Which solvable potential comes closest to the attractive Hellmann potential?

In the continuum in three dimensions, H = −½∇² + V(r) in atomic units, with V(r) = −(1 + e^(−0.2r))/r. With n radial nodes, bound the levels (n = 0, ℓ = 0), (n = 0, ℓ = 2), (n = 1, ℓ = 1) and (n = 2, ℓ = 0) by pointwise comparison with solvable potentials. Errors, in brackets, are relative to the binding energy.

Bounds are rounded outwards (lower ones down, upper ones up). Errors and the gap come from the printed numbers.

Let U be V plus the centrifugal term. If U − W ≥ c everywhere, min–max puts each level above c plus W's level, and U − W ≤ c puts it below. Each c is proved in interval arithmetic, for rounded parameters. Only some of the forms tried are listed. On each side the last is the best, leaving aside any that barely improves on a simpler one. Errors are measured from the middle of the node count's interval.

For n = 0, ℓ = 0, U = −(1 + e^(−0.2r))/r, and a validated node count gives −1.814088 < E < −1.814087.
- The Coulomb form, W = ½[s(s − 1)/r² − b/r], has the level ½[−b²/(2n + 2s)²]. With s = 1 and b = 4: W = −2/r and U − W ≥ 0, tightest at r = ∞. Adding ½[−(4/2)²] ≈ −2.000 gives E ≥ −2.00 (10%).
- Kratzer, with s = 0.97 and b = 3.79: W = −0.01455/r² − 1.895/r and U − W ≥ 0, tightest at r ≈ 0.28 and ∞. Adding ½[−(3.79/1.94)²] ≈ −1.9083 gives E ≥ −1.909 (5.2%).
- The Eckart form, W = ½[s(s − 1)α²/sinh²(αr) − bα coth(αr)], has the level ½[−b²/(2n + 2s)² − α²(n + s)²] if b > 2α(n + s)². With α = 0.17, s = 1 and b = 4: W = −0.34 coth(0.17r) and U − W ≥ 0.199896, tightest at r ≈ 0.28. Adding ½[−(4/2)² − 0.17²] ≈ −2.014450 gives E ≥ −1.81456 (0.026%).
- The oscillator form, W = ½[s(s − 1)/r² + b²r²], has the level ½[b(4n + 2s + 1)]. With s = 1 and b = 1.14: W = 0.6498r² and U − W ≤ −2.419, tightest at r ≈ 1.1. Adding ½[1.14·3] ≈ 1.710 gives E ≤ −0.70 (61%).
- Coulomb, with s = 1 and b = 3.99: W = −1.995/r and U − W ≤ 0.18034, tightest at r ≈ 0.52. Adding ½[−(3.99/2)²] ≈ −1.99001 gives E ≤ −1.8096 (0.25%).
- From above, the search found no gain from moving s away from 1 in the Coulomb and oscillator forms.
The gap is 0.27%. This is how far the two best curves lie from U:
r | 0.14 | 0.33 | 0.67 | 1.2 | 1.9
probability inside r | 2% | 15% | 50% | 86% | 98%
Eckart, below | 0.00003 | 4×10⁻⁶ | 0.00018 | 0.00097 | 0.00285
Coulomb, above | 0.01883 | 0.00195 | 0.00062 | 0.00670 | 0.01658

For n = 0, ℓ = 2, U = −(1 + e^(−0.2r))/r + 3/r², and a validated node count gives −0.099878 < E < −0.099877.
- Eckart, with α = 0.1, s = 2.91 and b = 3.57: W = 0.0277905/sinh²(0.1r) − 0.1785 coth(0.1r) and U − W ≥ 0.130098, tightest at r ≈ 3.2. Adding ½[−(3.57/5.82)² − 0.291²] ≈ −0.230472 gives E ≥ −0.10038 (0.50%).
- Coulomb, with s = 3 and b = 3.44: W = 3/r² − 1.72/r and U − W ≤ 0.07049, tightest at r ≈ 5.2. Adding ½[−(3.44/6)²] ≈ −0.16436 gives E ≤ −0.0938 (6.1%).
- Eckart, with α = 0.052, s = 3 and b = 3.56: W = 0.008112/sinh²(0.052r) − 0.09256 coth(0.052r) and U − W ≤ 0.09309, tightest at r ≈ 4.9 and ∞. Adding ½[−(3.56/6)² − 0.156²] ≈ −0.18819 gives E ≤ −0.0951 (4.8%).

For n = 1, ℓ = 1, U = −(1 + e^(−0.2r))/r + 1/r², and a validated node count gives −0.10832 < E < −0.10831.
- Kratzer, with s = 1.58 and b = 2.8: W = 0.4582/r² − 1.4/r and U − W ≥ 0, tightest at r ≈ 2.0 and ∞. Adding ½[−(2.8/5.16)²] ≈ −0.1472 gives E ≥ −0.148 (37%).
- Eckart, with α = 0.11, s = 1.97 and b = 3.84: W = 0.011560945/sinh²(0.11r) − 0.2112 coth(0.11r) and U − W ≥ 0.15269, tightest at r ≈ 7.4. Adding ½[−(3.84/5.94)² − 0.3267²] ≈ −0.26232 gives E ≥ −0.1097 (1.3%).
- Coulomb, with s = 2 and b = 3.43: W = 1/r² − 1.715/r and U − W ≤ 0.0696, tightest at r ≈ 5.3. Adding ½[−(3.43/6)²] ≈ −0.1634 gives E ≤ −0.093 (14%).
- Eckart, with α = 0.052, s = 2 and b = 3.58: W = 0.002704/sinh²(0.052r) − 0.09308 coth(0.052r) and U − W ≤ 0.0935, tightest at r ≈ 4.7 and ∞. Adding ½[−(3.58/6)² − 0.156²] ≈ −0.1902 gives E ≤ −0.096 (11%).

For n = 2, ℓ = 0, U = −(1 + e^(−0.2r))/r, and a validated node count gives −0.11245 < E < −0.11244.
- Eckart, with α = 0.11, s = 0.99 and b = 3.95: W = −0.000059895/sinh²(0.11r) − 0.21725 coth(0.11r) and U − W ≥ 0.15732, tightest at r ≈ 8.4. Adding ½[−(3.95/5.98)² − 0.3289²] ≈ −0.27224 gives E ≥ −0.1150 (2.3%).
- Coulomb, with s = 1 and b = 3.44: W = −1.72/r and U − W ≤ 0.0705, tightest at r ≈ 5.2. Adding ½[−(3.44/6)²] ≈ −0.1644 gives E ≤ −0.093 (17%).
- Eckart, with α = 0.052, s = 1 and b = 3.59: W = −0.09334 coth(0.052r) and U − W ≤ 0.0937, tightest at r ≈ 4.7 and ∞. Adding ½[−(3.59/6)² − 0.156²] ≈ −0.1912 gives E ≤ −0.097 (14%).

By these comparisons, the step from (n = 2, ℓ = 0) up to (n = 1, ℓ = 1) is between −0.013 and 0.019, which leaves their order open.